Order of two Bloch levels at M in a hexagonal lattice with plane group p6mm

A particle in the infinite continuum has H = −∇² + V, with

V = −0.1 C₁
C₁ = cos x + cos y + cos(x − y)

The coordinates are the phases bᵢ·r of the cell's reciprocal basis, so ∇² = ∂x² + ∂x∂y + ∂y², with energies in units of ħ²b₁²/2m. Reciprocal vectors G = (h, j) have integer entries, and |G|² = h² + hj + j².

At Bloch vector k = (1/2, 0), sector A is even under (x, y) → (−x, −x + y) and (−x, −y). Sector B is even under (x, x − y), and odd under (−x, −x + y). Bound their lowest levels, E_A and E_B, and Δ = E_B − E_A.

Bounds are rounded outwards (lower ones down, upper ones up). Percentages, and bounds on Δ for this V, come from the printed numbers.

Term by term, V ≥ v = −(0.1×3) = −0.3.

Sector A has symmetrized waves of kinetic energy 0.25, 0.75, 1.75, …, of which five are needed.

function | kinetic energy t | mean square
f₁ = cos(x/2) | 0.25 | 1/2
f₂ = cos(x/2 − y) | 0.75 | 1/2
f₃ = cos(3x/2 − y) + cos(x/2 + y) | 1.75 | 1
f₄ = cos(3x/2) | 2.25 | 1/2
f₅ = cos(3x/2 − 2y) + cos(x/2 − 2y) | 3.25 | 1

C₁f₁ = (1/2) f₁ + f₂ + (1/2) f₃ + (1/2) f₄
Vf₁ = −0.05 f₁ − 0.1 f₂ − 0.05 f₃ − 0.05 f₄
C₁f₂ = f₁ + (1/2) f₃ + (1/2) f₅
Vf₂ = −0.1 f₁ − 0.05 f₃ − 0.05 f₅

So f₁ has energy θ = 0.25 − 0.05 = 0.2, and squared couplings (after normalization) w₂ = 0.1² = 0.01, w₃ = 0.05²×2 = 0.005 and w₄ = 0.05² = 0.0025. Orthogonal to f₁ and f₂, H ≥ t + v ≥ 1.75 − 0.3 = 1.45. So E = 0.1756 is a lower bound if the Schur complement of H − E on f₁ and f₂ is nonnegative. Each other function lowers that by at most the product of its couplings over t + v − E, which leaves 1/2 × [[a, b], [b, c]], with
a = 0.0244 − 0.005/1.2744 − 0.0025/1.7744 ≥ 0.01906
c = 0.5744 − 0.005/1.2744 − 0.005/2.7744 ≥ 0.56867
|b| = |−0.1 − 0.005/1.2744| ≤ 0.10393
As a > 0 and ac ≥ b², E_A ≥ 0.1756. From above, f₁ + u f₂ has energy (0.2 − 0.2 u + 0.75 u²)/(1 + u²), and u = 0.18 gives E_A ≤ 0.1824.

Sector B starts at t = 0.25, 1.75, 2.25, …, of which six are needed.

function | t | mean square
g₁ = sin(x/2) | 0.25 | 1/2
g₂ = sin(3x/2 − y) + sin(x/2 + y) | 1.75 | 1
g₃ = sin(3x/2) | 2.25 | 1/2
g₄ = sin(3x/2 − 2y) − sin(x/2 − 2y) | 3.25 | 1
g₅ = sin(5x/2 − y) + sin(3x/2 + y) | 4.75 | 1
g₆ = sin(5x/2 − 2y) + sin(x/2 + 2y) | 5.25 | 1

C₁g₁ = −(1/2) g₁ + (1/2) g₂ + (1/2) g₃
Vg₁ = 0.05 g₁ − 0.05 g₂ − 0.05 g₃
C₁g₂ = g₁ + g₃ + (1/2) g₄ + (1/2) g₅ + (1/2) g₆
Vg₂ = −0.1 g₁ − 0.1 g₃ − 0.05 g₄ − 0.05 g₅ − 0.05 g₆

Here θ = 0.25 + 0.05 = 0.3, and w₂ = 0.05²×2 = 0.005 and w₃ = 0.05² = 0.0025. Keeping g₁ and g₂, with E = 0.2948 below 2.25 − 0.3:
a = 0.0052 − 0.0025/1.6552 ≥ 0.00368
c = 2.9104 − 0.01/1.6552 − 0.005/2.6552 − 0.005/4.1552 − 0.005/4.6552 ≥ 2.90019
|b| = |−0.1 − 0.005/1.6552| ≤ 0.10303
As a > 0 and ac ≥ b², E_B ≥ 0.2948. From above, g₁ + u g₂ has energy (0.3 − 0.2 u + 3.5 u²)/(1 + 2 u²), and u = 0.034 gives E_B ≤ 0.2966.

So far 0.1124 ≤ Δ ≤ 0.121, which already puts A lower. Now let P project on a sector's n functions of least kinetic energy, listed above or not. Ritz's upper bound ignores the rest. Schur's lower bound keeps the couplings to them, but lowers V to −0.3 among them. Aronszajn's lowers W = V + 0.3 ≥ 0 to WP(PWP)⁻¹PW, and also bounds the second level, which Temple's inequality needs.

sector | n | Ritz (upper) | Schur | Aronszajn | Temple | (upper − best lower)/splitting | time
A | 1 | 0.200 | 0.160 | 0.165 | 0.144 | 30% | 3 ms
A | 3 | 0.1781 | 0.1764 | 0.1764 | 0.1729 | 1.4% | 3 ms
A | 7 | 0.17666836 | 0.17666800 | 0.17666800 | 0.17666487 | 0.00030% | 3 ms
B | 1 | 0.3000 | 0.2941 | 0.2942 | 0.2935 | 4.9% | 3 ms
B | 3 | 0.2951001 | 0.2950913 | 0.2950914 | 0.2950766 | 0.0073% | 3 ms
B | 7 | 0.29509192 | 0.29509191 | 0.29509191 | 0.29509190 | 8.4×10⁻⁶% | 3 ms

Hence 0.11842355 ≤ Δ ≤ 0.11842392, and A is lower. Among all the levels at this k (uncertified), E_A is band 1 and E_B is band 2.

First-order perturbation theory gives Δ = 0.1. Second order gives 0.2 − 0.01/0.5 − 0.005/1.5 − 0.0025/2 ≈ 0.175417 for A, which is provably too low, by about 1.1% of |Δ|. For B it gives 0.3 − 0.005/1.5 − 0.0025/2 ≈ 0.295417, which is provably too high, by about 0.27% of |Δ|.

With λV in place of V, the two unrounded second-order sums predict Δ ≈ 0.1 λ + 0.02 λ².

λ | predicted | certified Δ
−1 | −0.0800 | [−0.0799, −0.0798]
0.25 | 0.0263 | [0.0262, 0.0263]
0.5 | 0.0550 | [0.0548, 0.0549]
1 | 0.120 | [0.118, 0.119]
2 | 0.280 | [0.264, 0.265]
4 | 0.720 | [0.588, 0.589]